Anticommuting sets for six Pauli strings on five qubits

Each site has a spin ½ with Pauli matrices X, Y, Z, and a string is a product of these. Enclose the lowest eigenvalue E₀ of
  (a) H = X₅ + Y₁X₃ − Z₁X₄ + X₁Z₅ − Y₃X₅ + Z₂X₃Z₄
  (b) H = −X₅ − 2Y₁X₃ − Z₁X₄ + X₁Z₅ + 2Y₃X₅ + Z₂X₃Z₄
  (c) H = 2X₅ + 2Y₁X₃ − 2Z₁X₄ + 2X₁Z₅ − Y₃X₅ − 2Z₂X₃Z₄

Bounds are rounded outwards (lower ones down, upper ones up). Percentages come from the rounded numbers as printed.

(a) Giving each term its own lowest eigenvalue, E₀ ≥ −6. These terms anticommute:
  X₅ with X₁Z₅
  Y₁X₃ with Z₁X₄, X₁Z₅, Y₃X₅
  Z₁X₄ with X₁Z₅, Z₂X₃Z₄
  X₁Z₅ with Y₃X₅
  Y₃X₅ with Z₂X₃Z₄
A sum Σ aP of mutually anticommuting strings squares to Σ a², so it is at least −√(Σ a²). Splitting the terms into such groups,
  Y₁X₃ − Z₁X₄ + X₁Z₅ ≥ −√(1 + 1 + 1) = −√3
  Z₂X₃Z₄ − Y₃X₅ ≥ −√(1 + 1) = −√2
  X₅ ≥ −1
and E₀ ≥ −1 − √2 − √3 ≥ −4.1463.

Putting a = ⟨P⟩ gives Σ⟨P⟩² ≤ 1 on any such set. These inequalities can be added with weights, even where the sets overlap. The weighted sets
  4 × {Z₁X₄, Z₂X₃Z₄}
  4 × {Y₁X₃, X₁Z₅, Y₃X₅}
  3 × {X₅, X₁Z₅}
add up to 3⟨X₅⟩² + 4⟨Y₁X₃⟩² + 4⟨Z₁X₄⟩² + 7⟨X₁Z₅⟩² + 4⟨Y₃X₅⟩² + 4⟨Z₂X₃Z₄⟩² ≤ 11. By Cauchy–Schwarz, with each squared coupling divided by its coefficient in that sum,
  ⟨H⟩² ≤ 11·(1/3 + 1/4 + 1/4 + 1/7 + 1/4 + 1/4) = 341/21,
so E₀ ≥ −4.0297.

For an upper bound, start from the uniform mixture with Y₁X₃ = Z₂X₃Z₄ = X₅ = −1. With c = cos θ and s = sin θ, U = exp(iθG/2) has U†PU = cP + i·sPG if P anticommutes with G. Apply U in turn for
  G = X₁Y₅, c₁ = 15/17, s₁ = 8/17
  G = Z₁Z₂X₃Y₄, c₂ = 12/13, s₂ = 5/13
  G = Z₂Z₃Z₄X₅, c₃ = 12/13, s₃ = 5/13
Only products of the fixed strings have nonzero means in the starting state, so ⟨X₅⟩ = −c₁ = −15/17, ⟨Y₁X₃⟩ = −c₁c₂c₃ = −2160/2873, ⟨Z₁X₄⟩ = s₂c₃ = 60/169, ⟨X₁Z₅⟩ = −s₁c₂c₃ = −1152/2873, ⟨Y₃X₅⟩ = c₂s₃ = 60/169, ⟨Z₂X₃Z₄⟩ = −c₂c₃ = −144/169. This gives ⟨H⟩ = −15/17 − 2160/2873 − 60/169 − 1152/2873 − 60/169 − 144/169 = −795/221 ≤ −3.5972.

Hence −4.0297 ≤ E₀ ≤ −3.5972, a gap of 12% of the trial energy's depth below the spectrum's mean (at 0). Numerically (uncertified) E₀ ≈ −4.0000, so the upper bound has 93% of the slack.

(b) Term by term, E₀ ≥ −8. Grouping the terms,
  −2Y₁X₃ + 2Y₃X₅ + X₁Z₅ ≥ −√(4 + 4 + 1) = −3
  −Z₁X₄ + Z₂X₃Z₄ ≥ −√(1 + 1) = −√2
  −X₅ ≥ −1
and E₀ ≥ −4 − √2 ≥ −5.4143.

The weighted sets
  3 × {Z₁X₄, Z₂X₃Z₄}
  6 × {Y₁X₃, X₁Z₅, Y₃X₅}
  2 × {X₅, X₁Z₅}
add up to 2⟨X₅⟩² + 6⟨Y₁X₃⟩² + 3⟨Z₁X₄⟩² + 8⟨X₁Z₅⟩² + 6⟨Y₃X₅⟩² + 3⟨Z₂X₃Z₄⟩² ≤ 11. By Cauchy–Schwarz,
  ⟨H⟩² ≤ 11·(1/2 + 4/6 + 1/3 + 1/8 + 4/6 + 1/3) = 231/8,
so E₀ ≥ −5.3736.

For an upper bound, start from the uniform mixture with Y₁X₃ = X₅ = 1, Z₂X₃Z₄ = −1. Apply U in turn for
  G = Y₁Z₃X₅, c₁ = 4/5, s₁ = 3/5
  G = X₁Y₅, c₂ = 24/25, s₂ = −7/25
  G = X₁X₃X₄, c₃ = 40/41, s₃ = −9/41
Then ⟨X₅⟩ = c₂ = 24/25, ⟨Y₁X₃⟩ = c₁c₂c₃ = 768/1025, ⟨Z₁X₄⟩ = −c₁c₂s₃ = 864/5125, ⟨X₁Z₅⟩ = s₂ = −7/25, ⟨Y₃X₅⟩ = −s₁c₂c₃ = −576/1025, ⟨Z₂X₃Z₄⟩ = −c₁c₃ = −32/41. This gives ⟨H⟩ = −24/25 − 2·(768/1025) − 864/5125 − 7/25 + 2·(−576/1025) − 32/41 ≤ −4.8115.

Hence −5.3736 ≤ E₀ ≤ −4.8115, a gap of 12% of the trial energy's depth below the spectrum's mean (at 0). Numerically E₀ ≈ −5.3589, so the upper bound has 97% of the slack.

(c) Term by term, E₀ ≥ −11. Grouping the terms,
  2Y₁X₃ − 2Z₁X₄ + 2X₁Z₅ ≥ −√(4 + 4 + 4) = −2√3
  −2Z₂X₃Z₄ − Y₃X₅ ≥ −√(4 + 1) = −√5
  2X₅ ≥ −2
and E₀ ≥ −2 − 2√3 − √5 ≥ −7.7002.

The weighted sets
  4 × {Z₁X₄, Z₂X₃Z₄}
  2 × {Y₁X₃, Z₁X₄, X₁Z₅}
  3 × {Y₁X₃, X₁Z₅, Y₃X₅}
  4 × {X₅, X₁Z₅}
add up to 4⟨X₅⟩² + 5⟨Y₁X₃⟩² + 6⟨Z₁X₄⟩² + 9⟨X₁Z₅⟩² + 3⟨Y₃X₅⟩² + 4⟨Z₂X₃Z₄⟩² ≤ 13. By Cauchy–Schwarz,
  ⟨H⟩² ≤ 13·(4/4 + 4/5 + 4/6 + 4/9 + 1/3 + 4/4) = 2483/45,
so E₀ ≥ −7.4282.

For an upper bound, start from the uniform mixture with Y₁X₃ = X₅ = −1, Z₂X₃Z₄ = 1. Apply U in turn for
  G = X₁Y₅, c₁ = 15/17, s₁ = 8/17
  G = Z₁Z₂X₃Y₄, c₂ = 12/13, s₂ = −5/13
  G = Z₂Z₃Z₄X₅, c₃ = 40/41, s₃ = −9/41
Then ⟨X₅⟩ = −c₁ = −15/17, ⟨Y₁X₃⟩ = −c₁c₂c₃ = −7200/9061, ⟨Z₁X₄⟩ = −s₂c₃ = 200/533, ⟨X₁Z₅⟩ = −s₁c₂c₃ = −3840/9061, ⟨Y₃X₅⟩ = −c₂s₃ = 108/533, ⟨Z₂X₃Z₄⟩ = c₂c₃ = 480/533. This gives ⟨H⟩ = 2·(−15/17) + 2·(−7200/9061) − 2·(200/533) + 2·(−3840/9061) − 108/533 − 2·(480/533) ≤ −6.9557.

Hence −7.4282 ≤ E₀ ≤ −6.9557, a gap of 6.8% of the trial energy's depth below the spectrum's mean (at 0). Numerically E₀ ≈ −7.3852, so the upper bound has 91% of the slack.